Bounds on ground-state correlations in the Hubbard model on the square lattice with diagonal bonds at n = 13/8

Spin-½ electrons move on an infinite two-dimensional lattice. The bond vectors, in the lattice basis, are of two types:
  α (sides): (1,0), (0,1), with t = 1
  β (diagonals): (1,1), (1,−1), with t = −0.3
Each site has eight bonds.

  H = −Σ_bonds t T_ij + Σ_sites U d_i,

with T_ij = Σ_σ (c†_iσ c_jσ + h.c.), n_i = n_i↑ + n_i↓ and d_i = n_i↑ n_i↓. Here U = 4. There are n = 13/8 electrons per site, and e is the ground-state energy per site. What can be proved about ⟨d(00)⟩ and ⟨S(00)·S(01)⟩, with S_i the spin at i, and about other local means, in any ground state averaged over the translations and point symmetries of H? Sites are named by position, so 10 is the site at (1,0).

Bounds and proved ranges are rounded outwards (lower ends down, upper ends up), and a tiny safety margin can shift even round values. Percentages and ratios come from the printed numbers.

Averaging also over spin rotations changes none of the means bounded here. The state's expectation values (moments) have the given density, and obey four more kinds of constraint. Minimizing and maximizing a mean over all symmetric moments that do so is a semidefinite program, whose dual certifies the range.

Positivity: ⟨O†O⟩ ≥ 0 for every O on one bond, and for all linear combinations of the following. Operators are taken from windows: those of radius 0 to 3, counted in bonds, around the sites 00 01 10 hold 3, 15, 35 and 63 sites. The largest supplies c_i; b_i. That of radius 0 supplies S_i; {n_i, n_i²}; c_i c_i; c†_i c_j; c_i c_j; ñ_i c_j; S_i c_j; c†_i c_j c_j; S_i S_j; S_i b_j. Here a pair i, j is a bond; ñ_i = n_i − 1; b_iσ = (2n_i,−σ − 1)c_iσ. Adjoints and all spin components are included. Positivity is also imposed for all O on the sites 00 01 10 11. These involve 817 moments and give e ≥ 1.2205.

Energy: a ground state lies below every trial state. Uncorrelated sites, filled at random so as to minimize just the on-site terms, have energy 2.5. A Hartree–Fock state with no appreciable local spins and about equal densities on all sites gives e ≤ 1.3091. Separate strips holding 3/4 of the bonds, in matrix-product states of bond dimension 50, give e ≤ 1.4405. So the moments' energy is held below 1.3091.

Stationarity: ⟨[H, O]⟩ = 0 for every number-conserving O. A search among O of low degree gave nine independent equations with no new moments, raising the bound to 1.2213. Examples follow. We write P_ij = c†_i↑ c†_i↓ c_j↓ c_j↑ + h.c., X_ij = Σ_σ (c†_iσ c_jσ + h.c.) n_i,−σ, Y_ij = Σ_σ (c†_iσ c_jσ + h.c.)(n_i,−σ − n_j,−σ)², S_ij = ½ c†_i σ c_j + h.c. (σ being the Pauli matrices) and R_kij = c†_k↑ c†_k↓ (c_i↓ c_j↑ + c_j↓ c_i↑) + h.c.
O = Σ_σ n_i,−σ c†_iσ c_jσ − h.c., with i = 20, j = 10, gives after merging equivalent terms
  4⟨d(10)⟩ − ⟨n(10) n(11)⟩ + 4⟨S(10)·S(11)⟩ + 2⟨P(10,11)⟩ − 0.6⟨X(10,11)⟩ + 2⟨Y(10,11)⟩ + 2⟨X(10,21)⟩ + ⟨X(00,20)⟩ − 0.6⟨X(01,20)⟩ − ⟨n(10) T(11,20)⟩ + 0.3⟨n(11) T(10,20)⟩ + 4⟨S(10)·S(11,20)⟩ − 1.2⟨S(11)·S(10,20)⟩ + 2⟨R(10,11,20)⟩ − 0.6⟨R(11,10,20)⟩ − 0.5⟨n(20) T(10,30)⟩ + 2⟨S(20)·S(10,30)⟩ + ⟨R(20,10,30)⟩ + 0.3⟨n(20) T(10,31)⟩ − 1.2⟨S(20)·S(10,31)⟩ − 0.6⟨R(20,10,31)⟩ = 0.
Without stationarity, the moments found at the lowest and highest ⟨d(00)⟩ make it −0.39 and 0.47.
O = Σ_σ n_i,−σ c†_iσ c_jσ − h.c., with i = 22, j = 11, gives after merging equivalent terms
  −1.2⟨d(11)⟩ + 2⟨X(11,12)⟩ + 0.3⟨n(11) n(22)⟩ − 1.2⟨S(11)·S(22)⟩ − 0.6⟨P(11,22)⟩ + 2⟨Y(11,22)⟩ − 0.6⟨X(11,13)⟩ + 2⟨X(01,22)⟩ − 0.3⟨X(00,22)⟩ − ⟨n(11) T(12,22)⟩ + 4⟨S(11)·S(12,22)⟩ + 2⟨R(11,12,22)⟩ + 0.3⟨n(22) T(11,13)⟩ − 1.2⟨S(22)·S(11,13)⟩ − 0.6⟨R(22,11,13)⟩ − ⟨n(22) T(11,23)⟩ + 4⟨S(22)·S(11,23)⟩ + 2⟨R(22,11,23)⟩ + 0.15⟨n(22) T(11,33)⟩ − 0.6⟨S(22)·S(11,33)⟩ − 0.3⟨R(22,11,33)⟩ = 0.
Without stationarity, the moments found at the lowest and highest ⟨d(00)⟩ make it 0.44 and −0.31.

Stability: the state is a ground state of H − μN for some chemical potential μ, so ⟨O†[H − μN, O]⟩ ≥ 0. This is imposed for linear combinations of one-site operators from the window of radius 0. Since μ is unknown, they have to conserve N. For Hermitian O it is the sum rule ⟨[O, [H, O]]⟩ ≥ 0:
  O = d(00) gives 4⟨X(00,01)⟩ − 1.2⟨X(00,11)⟩ ≥ 0;
  O = n(00) gives 4⟨T(00,01)⟩ − 1.2⟨T(00,11)⟩ ≥ 0.

The table has the proved ranges as constraints are added, and then as some are weakened again.
constraints | ⟨d(00)⟩ | ⟨S(00)·S(01)⟩ | seconds
single bonds and energy | 0.6249 to 0.7615 | −0.260 to 0.048 | 0.1
positivity and energy | 0.6249 to 0.6672 | −0.086 to 0.022 | 14
+ stationarity | 0.6258 to 0.6610 | −0.082 to 0.020 | 14
+ stability | 0.6258 to 0.6610 | −0.082 to 0.020 | 14
no energy ceiling | 0.6249 to 0.8126 | −0.168 to 0.094 | 10
no energy ceiling and no stability | 0.6249 to 0.8126 | −0.169 to 0.094 | 10
For ⟨d(00)⟩, stationarity narrows the range by 17%. With no ceiling it is 5.3 times as wide. For ⟨S(00)·S(01)⟩, stationarity narrows the range by 5.6%. With no ceiling it is 2.6 times as wide.

With all constraints, the proved ranges are these, beside uncertified values.
mean | bonds apart | proved range | best trial state
⟨d(00)⟩ | 0 | 0.6258 to 0.6610 | 0.6602
⟨T(00,01)⟩ | 1 | 0.487 to 0.555 | 0.550
⟨T(01,10)⟩ | 1 | −0.428 to −0.298 | −0.387
⟨S(00)·S(01)⟩ | 1 | −0.082 to 0.020 | −0.028
⟨S(01)·S(10)⟩ | 1 | −0.111 to 0.033 | −0.014
⟨n(01) n(10)⟩ | 1 | 2.527 to 2.736 | 2.622
⟨n(00) n(01)⟩ | 1 | 2.534 to 2.688 | 2.603
⟨P(01,10)⟩ | 1 | −0.038 to 0.061 | 0.019
⟨P(00,01)⟩ | 1 | −0.021 to 0.060 | 0.038

The sign of the spin correlation is left open for ⟨S(00)·S(01)⟩ and ⟨S(01)·S(10)⟩. The energy itself is known to 7.4% of the 1.1909 gained over the uncorrelated sites: 1.2213 ≤ e ≤ 1.3091.